Consistent marginals for the spin-½ XYZ chain with a three-spin term

Each site n ∈ ℤ has a spin Sₙ of length ½ (ħ = 1), and

H = Σₙ [SˣₙSˣₙ₊₁ + 0.75 SʸₙSʸₙ₊₁ + 0.2 SᶻₙSᶻₙ₊₁ + 3 (SˣₙSᶻₙ₊₁Sˣₙ₊₂ + SʸₙSᶻₙ₊₁Sʸₙ₊₂)].

Bound the ground-state energy per site, e, by requiring a cluster's density matrix to look translation invariant.

Gaps and percentages come from the printed, rounded numbers.

On S₁S₂S₃, sharing each term equally among its copies gives

K = (1/2) (Sˣ₁Sˣ₂ + Sˣ₂Sˣ₃) + (3/8) (Sʸ₁Sʸ₂ + Sʸ₂Sʸ₃) + (1/10) (Sᶻ₁Sᶻ₂ + Sᶻ₂Sᶻ₃) + 3 (Sˣ₁Sᶻ₂Sˣ₃ + Sʸ₁Sᶻ₂Sʸ₃),

whose translates add up to H. The sectors of K begin at −0.8690 for even parity of the number of steps down from all spins up and −0.75 for odd. So e ≥ −0.8690 (bounds are verified and rounded outwards). Averaged over translations, the true state has the same reduced density matrix (marginal) on S₁S₂ and S₂S₃, and minimizing ⟨K⟩ under that condition raises the bound to −0.8281. To see what matters, each row below requires one more operator to have the same mean on all its copies in the cluster. Each was picked for its gain and simplicity, from up to 13 tried at that step.

operator | copies' means in the previous optimal density matrix | e ≥ | part of the full gain so far
Sᶻₙ | −0.06, −0.37, −0.06 | −0.8281 | 100%

The multipliers of these conditions add terms that cancel between translates. Rounded, they give the certificate

K′ = 0.5 Sˣ₁Sˣ₂ + 0.5 Sˣ₂Sˣ₃ + 0.375 Sʸ₁Sʸ₂ + 0.375 Sʸ₂Sʸ₃ + 0.1 Sᶻ₁Sᶻ₂ + 0.1 Sᶻ₂Sᶻ₃ + 3 (Sˣ₁Sᶻ₂Sˣ₃ + Sʸ₁Sᶻ₂Sʸ₃) + 0.08 Sᶻ₁ − 0.16 Sᶻ₂ + 0.08 Sᶻ₃.

On ↑↑↓, ↑↓↑, ↓↑↑, ↓↓↓ the matrix is [[−0.08, 0.21875, 0.75, 0.03125], [0.21875, 0.11, 0.21875, 0], [0.75, 0.21875, −0.08, 0.03125], [0.03125, 0, 0.03125, 0.05]]. The sectors of K′ begin at −0.827 for even parity and −0.83 for odd. So e ≥ −0.83. The last row's −0.8281 uses the multipliers before rounding, in a separate certificate.

On S₁…S₄, equal shares give −0.7690, and equal marginals on S₁S₂S₃ and S₂S₃S₄ give −0.7513.

operator | copies' means in the previous optimal density matrix | e ≥ | part of the full gain so far
SʸₙSʸₙ₊₁ | 0.007, −0.051, 0.007 | −0.7610 | 45%
SˣₙSˣₙ₊₁ | 0.003, −0.062, 0.003 | −0.7515 | 99%

Rounded, the multipliers of these conditions give

K″ = 0.45 Sˣ₁Sˣ₂ + 0.1 Sˣ₂Sˣ₃ + 0.45 Sˣ₃Sˣ₄ + 0.4 Sʸ₁Sʸ₂ − 0.05 Sʸ₂Sʸ₃ + 0.4 Sʸ₃Sʸ₄ + 0.05 Sᶻ₁Sᶻ₂ + 0.1 Sᶻ₂Sᶻ₃ + 0.05 Sᶻ₃Sᶻ₄ + 1.5 (Sˣ₁Sᶻ₂Sˣ₃ + Sʸ₁Sᶻ₂Sʸ₃) + 1.5 (Sˣ₂Sᶻ₃Sˣ₄ + Sʸ₂Sᶻ₃Sʸ₄).

The sectors of K″ begin at −0.7515 for even parity and −0.597 for odd. So e ≥ −0.7515. The full −0.7513 uses all the conditions, in a separate certificate.

Matrix-product states of bond dimension χ give e ≤ −0.457 (χ = 2), −0.503 (χ = 4), −0.517 (χ = 8), −0.524 (χ = 16) and −0.525 (χ = 32). The best product state found has −0.329, so the correlation energy is about 0.196. The table's three lower bounds impose no condition, equal means for the terms of H, and equal marginals. The gap from the third to −0.525 is given relative to the correlation energy.

cluster | states | no condition | terms of H | marginals | gap | time
S₁S₂S₃ | 8 | −0.8690 | −0.8690 | −0.8281 | 155% | 0.4 s
S₁…S₄ | 16 | −0.7690 | −0.7513 | −0.7513 | 115% | 0.02 s
S₁…S₅ | 32 | −0.650 | −0.614 | −0.603 | 40% | 0.03 s
S₁…S₆ | 64 | −0.634 | −0.596 | −0.586 | 31% | 0.08 s
S₁…S₇ | 128 | −0.619 | −0.588 | −0.586 | 31% | 0.5 s

Hence −0.586 ≤ e ≤ −0.525. The lower bound comes from the marginals on S₁…S₇, by a separate certificate that is not printed. On S₁…S₇, operators outside H close 3% of the gap left at −0.588.

uncertified mean | optimum on 3 spins | on 7 | trial state
SˣₙSˣₙ₊₁ | −0.110 | −0.070 | −0.077
SʸₙSʸₙ₊₁ | −0.090 | −0.044 | −0.029
SᶻₙSᶻₙ₊₁ | −0.035 | −0.010 | −0.012
SˣₙSᶻₙ₊₁Sˣₙ₊₂ + SʸₙSᶻₙ₊₁Sʸₙ₊₂ | −0.214 | −0.160 | −0.141
Sᶻₙ | −0.070 | −0.070 | −0.029

The optimum has entropy 0.87 bits on S₁S₂S₃ but 1.73 on S₁S₂, a drop that no translation-invariant state can have. On S₁…S₇ the drop is 0.99 bits.

With coefficient g on O = SˣₙSᶻₙ₊₁Sˣₙ₊₂ + SʸₙSᶻₙ₊₁Sʸₙ₊₂, equal marginals within S₁…S₆ and freshly optimized trial states with χ ≤ 16 give:

g | e ≥ | e ≤ | product state | gap | ⟨O⟩ at the optimum | in the trial state
0.75 | −0.336 | −0.322 | −0.257 | 22% | −0.056 | −0.041
1.5 | −0.392 | −0.361 | −0.275 | 36% | −0.083 | −0.060
3 | −0.586 | −0.524 | −0.329 | 32% | −0.158 | −0.140
4.5 | −0.831 | −0.742 | −0.392 | 25% | −0.168 | −0.151
6 | −1.086 | −0.971 | −0.459 | 22% | −0.172 | −0.154